Temple's inequality for hard-core bosons on a graph of five sites and six bonds

The bonds ⟨ij⟩ are 1–2, 1–3, 2–3, 2–4, 3–4, 4–5. N bosons, at most one to a site, have H = Σ [V nᵢnⱼ − t(bᵢ†bⱼ + bⱼ†bᵢ)]. Enclose the lowest eigenvalue E₀ for
  (a) N = 2; t = 1; V = 3
  (b) N = 2; t = 1; V = −1
  (c) N = 2; t = 3; V = 2

Bounds on energies and overlaps are rounded outwards (lower ones down, upper ones up). Percentages come from the rounded numbers as printed.

(a) No off-diagonal element is positive, so by Perron–Frobenius some ground state is nonnegative and has every symmetry. Up to the site permutation (2 3), the amplitudes (with their weights) are ψ₁ on 11000 (2), ψ₂ on 10010 (1), ψ₃ on 10001 (1), ψ₄ on 01100 (1), ψ₅ on 01010 (2), ψ₆ on 01001 (2), ψ₇ on 00011 (1). The weight w counts the configurations that share an amplitude. H is symmetric for the squared norm Σ wψ², and ⟨H⟩ = Σ wψ(Hψ)/Σ wψ². On the amplitudes, H acts as
  (Hψ)₁ = 2ψ₁ − ψ₂ − ψ₄
  (Hψ)₂ = −2ψ₁ − ψ₃ − 2ψ₅
  (Hψ)₃ = −ψ₂ − 2ψ₆
  (Hψ)₄ = −2ψ₁ + 3ψ₄ − 2ψ₅
  (Hψ)₅ = −ψ₂ − ψ₄ + 2ψ₅ − ψ₆
  (Hψ)₆ = −ψ₃ − ψ₅ − ψ₆ − ψ₇
  (Hψ)₇ = −2ψ₆ + 3ψ₇

Delete row and column 6. What is left maps (1, 3, 2, 1, 1, 1) to (−2, −6, −3, −1, −2, 3), so none of its levels is below the smallest entry-by-entry ratio of the second vector to the first (Barta). By interlacing, the second level of these equations is at least β = −2. Then ⟨(H − E₀)(H − β)⟩ ≥ 0 gives E₀ ≥ ⟨H⟩ − σ²/(β − ⟨H⟩), for a state of variance σ² with ⟨H⟩ < β (Temple), while E₀ ≤ ⟨H⟩.

ψ = (1, 3, 4, 1, 2, 4, 1) has Hψ = (−2, −10, −11, −3, −4, −11, −5), and
  ⟨ψ|ψ⟩ = 2 + 9 + 16 + 1 + 8 + 32 + 1 = 69
  ⟨ψ|Hψ⟩ = −4 − 30 − 44 − 3 − 16 − 88 − 5 = −190
  ⟨Hψ|Hψ⟩ = 8 + 100 + 121 + 9 + 32 + 242 + 25 = 537
So ⟨H⟩ = −190/69 ≤ −2.7536 and σ² = 537/69 − (190/69)² ≈ 0.2002. In terms of the three sums, Temple's bound is (β⟨ψ|Hψ⟩ − ⟨Hψ|Hψ⟩)/(β⟨ψ|ψ⟩ − ⟨ψ|Hψ⟩), so E₀ ≥ [−2·(−190) − 537]/[−2·69 + 190] = −157/52 ≥ −3.0193.

ψ = (3, 11, 14, 3, 6, 14, 5) has Hψ = (−8, −32, −39, −9, −16, −39, −13), and
  ⟨ψ|ψ⟩ = 18 + 121 + 196 + 9 + 72 + 392 + 25 = 833
  ⟨ψ|Hψ⟩ = −48 − 352 − 546 − 27 − 192 − 1092 − 65 = −2322
  ⟨Hψ|Hψ⟩ = 128 + 1024 + 1521 + 81 + 512 + 3042 + 169 = 6477
So ⟨H⟩ = −2322/833 ≤ −2.7875 and σ² = 6477/833 − (2322/833)² ≈ 0.0053. Then E₀ ≥ [−2·(−2322) − 6477]/[−2·833 + 2322] = −1833/656 ≥ −2.7943. This state's squared overlap with the ground state is at least (β − ⟨H⟩)/(β − E₀) (Eckart), and so by the lower bound at least 0.991.

Hence −2.7943 ≤ E₀ ≤ −2.7875, a gap of 0.24% of the trial energy's depth below the best unsymmetrized configuration (at 0). Numerically (uncertified) E₀ ≈ −2.78868, so the lower bound has 83% of the slack.

(b) Now
  (Hψ)₁ = −2ψ₁ − ψ₂ − ψ₄
  (Hψ)₂ = −2ψ₁ − ψ₃ − 2ψ₅
  (Hψ)₃ = −ψ₂ − 2ψ₆
  (Hψ)₄ = −2ψ₁ − ψ₄ − 2ψ₅
  (Hψ)₅ = −ψ₂ − ψ₄ − 2ψ₅ − ψ₆
  (Hψ)₆ = −ψ₃ − ψ₅ − ψ₆ − ψ₇
  (Hψ)₇ = −2ψ₆ − ψ₇

Delete row and column 5. What is left maps (5, 4, 3, 4, 2, 2) to (−18, −13, −8, −14, −7, −6), so β = −18/5.

ψ = (3, 3, 2, 4, 4, 2, 1) has Hψ = (−13, −16, −7, −18, −17, −9, −5), and
  ⟨ψ|ψ⟩ = 18 + 9 + 4 + 16 + 32 + 8 + 1 = 88
  ⟨ψ|Hψ⟩ = −78 − 48 − 14 − 72 − 136 − 36 − 5 = −389
  ⟨Hψ|Hψ⟩ = 338 + 256 + 49 + 324 + 578 + 162 + 25 = 1732
So ⟨H⟩ = −389/88 ≤ −4.4204 and σ² = 1732/88 − (389/88)² ≈ 0.1414. Then E₀ ≥ [−(18/5)·(−389) − 1732]/[−(18/5)·88 + 389] = −1658/361 ≥ −4.5928.

ψ = (11, 13, 6, 15, 14, 7, 4) has Hψ = (−50, −56, −27, −65, −63, −31, −18), and
  ⟨ψ|ψ⟩ = 242 + 169 + 36 + 225 + 392 + 98 + 16 = 1178
  ⟨ψ|Hψ⟩ = −1100 − 728 − 162 − 975 − 1764 − 434 − 72 = −5235
  ⟨Hψ|Hψ⟩ = 5000 + 3136 + 729 + 4225 + 7938 + 1922 + 324 = 23274
So ⟨H⟩ = −5235/1178 ≤ −4.4439 and σ² = 23274/1178 − (5235/1178)² ≈ 0.0083. Then E₀ ≥ [−(18/5)·(−5235) − 23274]/[−(18/5)·1178 + 5235] = −7380/1657 ≥ −4.4539. This state's squared overlap with the ground state is at least 0.988.

Hence −4.4539 ≤ E₀ ≤ −4.4439, a gap of 0.29% of the trial energy's depth below the best unsymmetrized configuration (at −1). Numerically E₀ ≈ −4.44535, so the lower bound has 86% of the slack.

(c) Now
  (Hψ)₁ = −ψ₁ − 3ψ₂ − 3ψ₄
  (Hψ)₂ = −6ψ₁ − 3ψ₃ − 6ψ₅
  (Hψ)₃ = −3ψ₂ − 6ψ₆
  (Hψ)₄ = −6ψ₁ + 2ψ₄ − 6ψ₅
  (Hψ)₅ = −3ψ₂ − 3ψ₄ − ψ₅ − 3ψ₆
  (Hψ)₆ = −3ψ₃ − 3ψ₅ − 3ψ₆ − 3ψ₇
  (Hψ)₇ = −6ψ₆ + 2ψ₇

Delete row and column 5. What is left maps (3, 4, 5, 2, 5, 3) to (−21, −33, −42, −14, −39, −24), so β = −42/5.

ψ = (2, 4, 3, 2, 3, 3, 1) has Hψ = (−20, −39, −30, −26, −30, −30, −16), and
  ⟨ψ|ψ⟩ = 8 + 16 + 9 + 4 + 18 + 18 + 1 = 74
  ⟨ψ|Hψ⟩ = −80 − 156 − 90 − 52 − 180 − 180 − 16 = −754
  ⟨Hψ|Hψ⟩ = 800 + 1521 + 900 + 676 + 1800 + 1800 + 256 = 7753
So ⟨H⟩ = −754/74 = −377/37 ≤ −10.1891 and σ² = 7753/74 − (754/74)² ≈ 0.9507. Then E₀ ≥ [−(42/5)·(−754) − 7753]/[−(42/5)·74 + 754] = −7097/662 ≥ −10.7206.

ψ = (8, 15, 11, 10, 12, 12, 6) has Hψ = (−83, −153, −117, −100, −123, −123, −60), and
  ⟨ψ|ψ⟩ = 128 + 225 + 121 + 100 + 288 + 288 + 36 = 1186
  ⟨ψ|Hψ⟩ = −1328 − 2295 − 1287 − 1000 − 2952 − 2952 − 360 = −12174
  ⟨Hψ|Hψ⟩ = 13778 + 23409 + 13689 + 10000 + 30258 + 30258 + 3600 = 124992
So ⟨H⟩ = −12174/1186 = −6087/593 ≤ −10.2647 and σ² = 124992/1186 − (12174/1186)² ≈ 0.0243. Then E₀ ≥ [−(42/5)·(−12174) − 124992]/[−(42/5)·1186 + 12174] ≥ −10.2779. This state's squared overlap with the ground state is at least 0.992.

Hence −10.2779 ≤ E₀ ≤ −10.2647, a gap of 0.13% of the trial energy's depth below the best unsymmetrized configuration (at 0). Numerically E₀ ≈ −10.2670, so the lower bound has 83% of the slack.